A two-dimensional positive trion: a lower bound from the local energy, built term by term

Particles 1, 2 and 3 move in the xy plane with masses 4, 4 and 1 and charges 1, 1 and −1, and their centre of mass is at rest. The distances of 1 and 2 from 3 are a and b, and from each other u. Throughout, ∇² stands for Σ∇ᵢ²/mᵢ and ∇f·∇g for Σ∇ᵢf·∇ᵢg/mᵢ, summed over the moving particles. E is the ground-state energy. In units with ħ = 1, in which the Coulomb energy of unit charges at unit distance is 1,
  H = −∇²/2 + V, with V = −1/a − 1/b + 1/u.
A large variational calculation gives E ≈ −1.86665 (computed), and the continuum starts at −1.6. The task is to prove a lower bound without a basis set.

The configurations are |a − b| ≤ u ≤ a + b. The cosines of the triangle's angles at 1, 2 and 3 are c₁ = (a² + u² − b²)/(2au), c₂ = (b² + u² − a²)/(2bu) and c = (a² + b² − u²)/(2ab). The lowest state is unique and has no nodes, so it is a function of a, b and u that is symmetric in a and b. With Δ = ∇²,
  |∇a|² = 5/4, |∇b|² = 5/4, |∇u|² = 1/2, ∇a·∇b = c, ∇a·∇u = c₁/4, ∇b·∇u = c₂/4, Δa = 5/(4a), Δb = 5/(4b), Δu = 1/(2u).

The local energy of φ = exp(−S) is
  W = Hφ/φ = V + ΔS/2 − |∇S|²/2.
For any state ψ of this form, integration by parts gives ⟨ψ|H − W|ψ⟩ = ∫|∇ψ − ψ∇φ/φ|²/2 ≥ 0, so E ≥ inf W (Barta's inequality). Here S must be finite inside the region. It may have cusps, but no kink across a surface, which would add a delta function to W. W is concave in the coefficients of S, so optimizing them is a convex problem with one constraint for each configuration, and only a few constraints are active. Adding a multiple of f to S changes W at the rate Δf/2 − ∇S·∇f. It can raise the best bound by at most its coefficient times the sum of these rates, weighted by the active constraints' Lagrange multipliers. Limits are for ε → 0⁺. Where W diverges, the constraint is that its leading coefficient is not negative, and the rates are those of that coefficient. The rates use the printed coefficients. Multipliers and optimized values are only computed. The multipliers add up to 1, apart from those where W diverges, and negligible ones are left out. “Proved” means that W ≥ the bound, with its denominators cleared, was verified rigorously for all configurations by Bernstein subdivision. Proved bounds are rounded down, and the gaps and their percentages come from the bounds and E as printed.

Start with S = α(a + b) + βu, for which
  W = (5α − 8)/(8a) + (5α − 8)/(8b) + (β + 4)/(4u) − 5α²/4 − β²/4 − α²c − αβc₁/4 − αβc₂/4.
With β = 0 and α = 1.6, E ≥ −5.8 is proved, which leaves a gap of 3.9 to the computed E.
At the optimum, the active constraints are:
  (1) a = 1/ε + 1, b = 1, u = 1/ε (particle 1 far away, in line on the same side of 3): W → −9α²/4 − β²/4 + 5α/8 − 1, multiplier 1
  (2) a = 1 + ε, b = ε, u = 1 (particle 2 at 3, in line on the same side of 3): εW → 5α/8 − 1, multiplier 11
Constraint (1) lies on a = 1/ε + b, u = 1/ε, where
  W → (5α − 8)/(8b) − 5(1.8α + 0.2β)²/8 − 9(α − β)²/40.

Each new term comes from a scan of simple ones, with constants sized from the variational wave function. Every candidate in turn is added, with all the coefficients roughly optimized, and one is picked by how much of the gap it closes, with a penalty for a long Δf. The other candidates shown are sampled afterwards, favouring those that gain, but leaving out any that beat it or nearly tie. Pairs of the candidates shown are tried too, though some may be skipped. A pair is kept only if it looks clearly better than those tried that include the term picked and have no tiny coefficient. The search also tries dropping a term that it added earlier, or changing any constant in it. These tries are reported only when they are adopted.

Round 1. About 130 candidates are tried for a term γf, including these:
  f = a²/(3 + a) + b²/(3 + b), Δf = 5/(3 + a) − 25a/(4(3 + a)²) + 5a²/(2(3 + a)³) + 5/(3 + b) − 25b/(4(3 + b)²) + 5b²/(2(3 + b)³).
  f = ab/(a + b + u), Δf = (a⁴ − 2a³b + 5a³u + 8a²u² − 2ab³ − 8abu² + b⁴ + 5b³u + 8b²u² − 4u⁴)/(4abu(a + b + u)²).
  f = a²/(1 + a + b + u) + b²/(1 + a + b + u).
  f = abu/(1 + a + b + u)².
The rates are left out, because not all their weighted sums are reliable.
With all the coefficients optimized again:
  f | best γ | bound
  a²/(3 + a) + b²/(3 + b) | −2.2 | −3.7
  ab/(a + b + u) | 0.86 | −4.4
  a²/(1 + a + b + u) + b²/(1 + a + b + u) | −1.8 | −3.0
  abu/(1 + a + b + u)² | no gain (meaning under about 1% of what is left to gain)
Keep a²/(1 + a + b + u) + b²/(1 + a + b + u), so that S = α(a + b) + βu + γ(a²/(1 + a + b + u) + b²/(1 + a + b + u)).
With γ = −1.8, β = 0.5 and α = 1.6, E ≥ −2.98 is proved, which leaves a gap of 1.1.
At the optimum, the active constraints are:
  (1) a = 0.45, b = 0.09, u = 0.42 (65° apart as seen from 3): multiplier 0.51
  (2) a = 1/ε² + 1/ε, b = 1/ε, u = 1/ε² (both far away, in line on the same side of 3): W → −9α²/4 − 9αγ/8 − β²/4 − βγ/8 − 5γ²/32, multiplier 0.42
  (3) a = 1/ε² + 0.5/ε, b = 0.5/ε, u = 1/ε² + 1/ε (both far away, in line on opposite sides of 3): W → −α²/4 − αβ/2 − β²/4 − 9γ²/16, multiplier 0.07
  (4) a = ε + ε², b = ε², u = ε (both at 3, in line on the same side of 3): ε²W → 5α/8 − 1, multiplier 0.3

Round 2. About 130 candidates are tried for a term δf, including these:
  f = au/(a + b + u) + bu/(a + b + u), Δf = (2a³b − 2a³u + 4a²b² − 2a²bu + 2a²u² + 2ab³ − 2ab²u − 3au³ − 2b³u + 2b²u² − 3bu³ + 8u⁴)/(4abu(a + b + u)²).
  f = (a − b)²/(2 + a + b)², Δf = 5(a − b)/(2a(2 + a + b)²) − 5(a − b)/(2b(2 + a + b)²) + (5 − 4c)/(2 + a + b)² − 5(a − b)²/(2a(2 + a + b)³) − 5(a − b)²/(2b(2 + a + b)³) + 3(5 + 4c)(a − b)²/(2 + a + b)⁴.
  f = u²/(1 + a + b + u), Δf = 2/(1 + a + b + u) − 5u²/(4a(1 + a + b + u)²) − 5u²/(4b(1 + a + b + u)²) − u(5 + 2c₁ + 2c₂)/(2(1 + a + b + u)²) + u²(6 + 4c + c₁ + c₂)/(1 + a + b + u)³.
  f = ln(3 + a) + ln(3 + b), Δf = 5/(4a(3 + a)) − 5/(4(3 + a)²) + 5/(4b(3 + b)) − 5/(4(3 + b)²).
With all the coefficients optimized again:
  f | rates at (1), (2), (3), (4) | weighted sum | best δ | bound
  au/(a + b + u) + bu/(a + b + u) | 0.12, −1.3, −0.53, 0.16 | −0.47 | −0.61 | −2.82
  (a − b)²/(2 + a + b)² | −0.36, 0, 0, 0 | −0.18 | no gain
  u²/(1 + a + b + u) | 0.077, 1.3, −0.53, 0 | 0.55 | 2.3 | −2.48
  ln(3 + a) + ln(3 + b) | 1.3, 0, 0, 0.21 | 0.73 | 0.46 | −2.83
Keep u²/(1 + a + b + u), so that S = α(a + b) + βu + γ(a²/(1 + a + b + u) + b²/(1 + a + b + u)) + δu²/(1 + a + b + u).
With δ = 2.3, γ = −1.5, β = −0.74 and α = 1.8, E ≥ −2.5 is proved, which leaves a gap of 0.63.
At the optimum, the active constraints are:
  (1) a = 0.74, b = 0.14, u = 0.6 (in line on the same side of 3): multiplier 0.71
  (2) a = 1/ε + 0.25, b = 0.25, u = 1/ε + 0.5 (particle 1 far away, in line on opposite sides of 3): W → −α²/4 − αβ/2 − αδ/4 − β²/4 − βδ/4 − 9γ²/16 − δ²/16 + 5α/2 − 5γ/8 − 5δ/8 − 4, multiplier 0.24
  (3) a = 1/ε² + 0.5/ε, b = 0.5/ε, u = 1/ε² + 1/ε (both far away, in line on opposite sides of 3): W → −α²/4 − αβ/2 − αδ/4 − β²/4 − βδ/4 − 9γ²/16 − δ²/16, multiplier 0.05
Constraint (2) lies on a = 1/ε + 0.5ℓ, b = 0.5ℓ, u = 1/ε + ℓ for some ℓ, where
  W → (20α − 5γ − 5δ − 32)/(16ℓ) − 5(0.2α + 0.2β + 0.9γ + 0.1δ)²/8 − 9(α + β − 0.5γ + 0.5δ)²/40.

Round 3. About 130 candidates are tried for a term ηf, including these:
  f = (a − b)²/(0.5 + u)², Δf = 5(a − b)/(2a(0.5 + u)²) − 5(a − b)/(2b(0.5 + u)²) + (5 − 4c)/(0.5 + u)² − (a − b)²/(u(0.5 + u)³) + 2(a − b)(c₂ − c₁)/(0.5 + u)³ + 3(a − b)²/(0.5 + u)⁴.
  f = abu/(1 + a + b + u)².
  f = ab/(a + b), Δf = (5a⁴ + 3a³b + 3ab³ − 8abu² + 5b⁴)/(4ab(a + b)³).
  f = b²/(2 + a + u) + a²/(2 + b + u).
  f = a²/(0.3 + a) + b²/(0.3 + b), Δf = 5/(0.3 + a) − 25a/(4(0.3 + a)²) + 5a²/(2(0.3 + a)³) + 5/(0.3 + b) − 25b/(4(0.3 + b)²) + 5b²/(2(0.3 + b)³).
  f = u/(0.5 + a + b), Δf = 1/(2u(0.5 + a + b)) − (c₁ + c₂)/(2(0.5 + a + b)²) − 5u/(4a(0.5 + a + b)²) − 5u/(4b(0.5 + a + b)²) + u(5 + 4c)/(0.5 + a + b)³.
With all the coefficients optimized again:
  f | rates at (1), (2), (3) | weighted sum | best η | bound
  (a − b)²/(0.5 + u)² | −3.9, 0, 0 | −2.8 | −0.075 | −2.36
  abu/(1 + a + b + u)² | 0.042, 0.065, −0.56 | 0.017 | 0.62 | −2.48
  ab/(a + b) | 0.35, 0.26, −2.2 | 0.20 | 0.39 | −2.42
  b²/(2 + a + u) + a²/(2 + b + u) | −0.50, 3.1, 5.6 | 0.67 | 0.14 | −2.40
  a²/(0.3 + a) + b²/(0.3 + b) | 0.43, 2.0, −1.1 | 0.73 | no gain
  u/(0.5 + a + b) | 1.5, 0, 0 | 1.1 | 0.29 | −2.31
Keep u/(0.5 + a + b), so that S = α(a + b) + βu + γ(a²/(1 + a + b + u) + b²/(1 + a + b + u)) + δu²/(1 + a + b + u) + ηu/(0.5 + a + b).
With η = 0.3, δ = 1.8, γ = −1.63, β = −0.92 and α = 1.83, E ≥ −2.33 is proved, which leaves a gap of 0.46.
At the optimum, the active constraints are:
  (1) a = 0.81, b = 0.16, u = 0.65 (in line on the same side of 3): multiplier 0.46
  (2) a = 0.635, b = 0.125, u = 0.76 (in line on opposite sides of 3): multiplier 0.23
  (3) a = 1/ε² + 1/ε, b = 1/ε², u = 1/ε (both far away, in line on the same side of 3): W → −9α²/4 − 9αγ/4 − β²/4 + βγ/4 − 5γ²/8, multiplier 0.17
  (4) a = 1/ε² + 0.5/ε, b = 0.5/ε, u = 1/ε² + 1/ε (both far away, in line on opposite sides of 3): W → −α²/4 − αβ/2 − αδ/4 − β²/4 − βδ/4 − 9γ²/16 − δ²/16, multiplier 0.14

Round 4. About 120 candidates are tried for a term ζf, including these:
  f = ln(10 + a + b + u), Δf = 5/(4a(10 + a + b + u)) + 5/(4b(10 + a + b + u)) + 1/(2u(10 + a + b + u)) − (6 + 4c + c₁ + c₂)/(2(10 + a + b + u)²).
  f = (b − u)²/(1 + a) + (a − u)²/(1 + b).
  f = ln(5 + a − b + u) + ln(5 − a + b + u).
  f = ln(1 + a − b + u) + ln(1 − a + b + u).
With all the coefficients optimized again:
  f | rates at (1), (2), (3), (4) | weighted sum | best ζ | bound
  ln(10 + a + b + u) | −0.035, 0.41, 0, 0 | 0.078 | 0.91 | −2.27
  (b − u)²/(1 + a) + (a − u)²/(1 + b) | 1.4, −2.8, −4.8, −0.91 | −0.94 | −0.29 | −2.21
  ln(5 + a − b + u) + ln(5 − a + b + u) | 0.27, −0.22, 0, 0 | 0.074 | 0.16 | −2.30
  ln(1 + a − b + u) + ln(1 − a + b + u) | 2.2, −1.7, 0, 0 | 0.62 | 0.023 | −2.30
Keep (b − u)²/(1 + a) + (a − u)²/(1 + b), so that S = α(a + b) + βu + γ(a²/(1 + a + b + u) + b²/(1 + a + b + u)) + δu²/(1 + a + b + u) + ηu/(0.5 + a + b) + ζ((b − u)²/(1 + a) + (a − u)²/(1 + b)).
With ζ = −0.3, η = 0.5, δ = 4.4, γ = −1.3, β = −2.23 and α = 1.93, E ≥ −2.23 is proved, which leaves a gap of 0.36.
At the optimum, the active constraints are:
  (1) a = 0.9, b = 0.29, u = 0.74 (48° apart as seen from 3): multiplier 0.62
  (2) a = 1.05, b = 0.1, u = 1.15 (in line on opposite sides of 3): multiplier 0.24
  (3) a = 1/ε + 0.93, b = 0.93, u = 1/ε + 1 (particle 1 far away, 94° apart as seen from 3): multiplier 0.09
  (4) a = 1/ε² + 1/ε, b = 1/ε², u = 1/ε (both far away, in line on the same side of 3): W → −9α²/4 − 9αγ/4 − 9αζ/2 − β²/4 + βγ/4 + 2βζ − 5γ²/8 − 13γζ/4 − 25ζ²/4, multiplier 0.05

Round 5. About 120 candidates are tried for a term κf, including these:
  f = ln(0.5 + a − b + u) + ln(0.5 − a + b + u).
  f = ln(0.5 + a + b), Δf = 5/(4a(0.5 + a + b)) + 5/(4b(0.5 + a + b)) − (5 + 4c)/(2(0.5 + a + b)²).
  f = u², Δf = 2. It makes ε²W → −κ² at a = 1/ε + 1, b = 1, u = 1/ε, so κ = 0.
  f = ln(10 + a² + b² + u²), Δf = 3(40 + a² + b² + 4u²)/(10 + a² + b² + u²)².
  f = a²/(3 + a + b + u) + b²/(3 + a + b + u).
  f = ln(5 + a + u) + ln(5 + b + u), Δf = 5/(4a(5 + a + u)) + 1/(2u(5 + a + u)) − (7 + 2c₁)/(4(5 + a + u)²) + 5/(4b(5 + b + u)) + 1/(2u(5 + b + u)) − (7 + 2c₂)/(4(5 + b + u)²).
  f = (b − u)/(0.3 + a) + (a − u)/(0.3 + b).
With all the coefficients optimized again:
  f | rates at (1), (2), (3), (4) | weighted sum | best κ | bound
  ln(0.5 + a − b + u) + ln(0.5 − a + b + u) | 0.085, −2.7, −1.7, 0 | −0.75 | −0.012 | −2.20
  ln(0.5 + a + b) | −1.64, 3.61, 0, 0 | −0.15 | −0.083 | −2.20
  ln(10 + a² + b² + u²) | 0.039, 0.41, 0, 0 | 0.12 | 0.90 | −2.15
  a²/(3 + a + b + u) + b²/(3 + a + b + u) | −0.14, 0.91, 0.29, −2.3 | 0.043 | no gain
  ln(5 + a + u) + ln(5 + b + u) | −0.21, 0.75, 0, 0 | 0.050 | no gain
  (b − u)/(0.3 + a) + (a − u)/(0.3 + b) | −5.3, 18, 0.092, 0 | 1.0 | 0.024 | −2.19
Keep ln(10 + a² + b² + u²), so that S = α(a + b) + βu + γ(a²/(1 + a + b + u) + b²/(1 + a + b + u)) + δu²/(1 + a + b + u) + ηu/(0.5 + a + b) + ζ((b − u)²/(1 + a) + (a − u)²/(1 + b)) + κ ln(10 + a² + b² + u²).
With κ = 0.9, ζ = −0.3, η = 0.46, δ = 4.5, γ = −1.52, β = −2.5 and α = 1.896, E ≥ −2.16 is proved, which leaves a gap of 0.29.

So far, S = 1.896(a + b) − 2.5u − 1.52(a²/(1 + a + b + u) + b²/(1 + a + b + u)) + 4.5u²/(1 + a + b + u) + 0.46u/(0.5 + a + b) − 0.3((b − u)²/(1 + a) + (a − u)²/(1 + b)) + 0.9 ln(10 + a² + b² + u²)
gives E ≥ −2.16. The gap is 7.5% of the first one, and 110% of the binding energy. Optimized, all the terms give −2.15, and leaving out one that was added earlier would give:
  without a²/(1 + a + b + u) + b²/(1 + a + b + u): −3.01
  without u²/(1 + a + b + u): −2.61
  without u/(0.5 + a + b): −2.42
  without (b − u)²/(1 + a) + (a − u)²/(1 + b): −2.27

The search went further. Those steps are left out, as each gained little or was not proved, but they did lead to a better bound. The best one proved is E ≥ −2.1, which leaves a gap of 0.23, and comes from
  S = 1.884(a + b) − 2.4u − 1.4(a²/(1 + a + b + u) + b²/(1 + a + b + u)) + 4.5u²/(1 + a + b + u) + 0.38u/(0.5 + a + b) − 0.3((b − u)²/(1 + a) + (a − u)²/(1 + b)) + 0.7 ln(10 + a² + b² + u²) − 0.06 ln(1 + (a − b)²) − 0.03(ln(0.3 + a) + ln(0.3 + b)).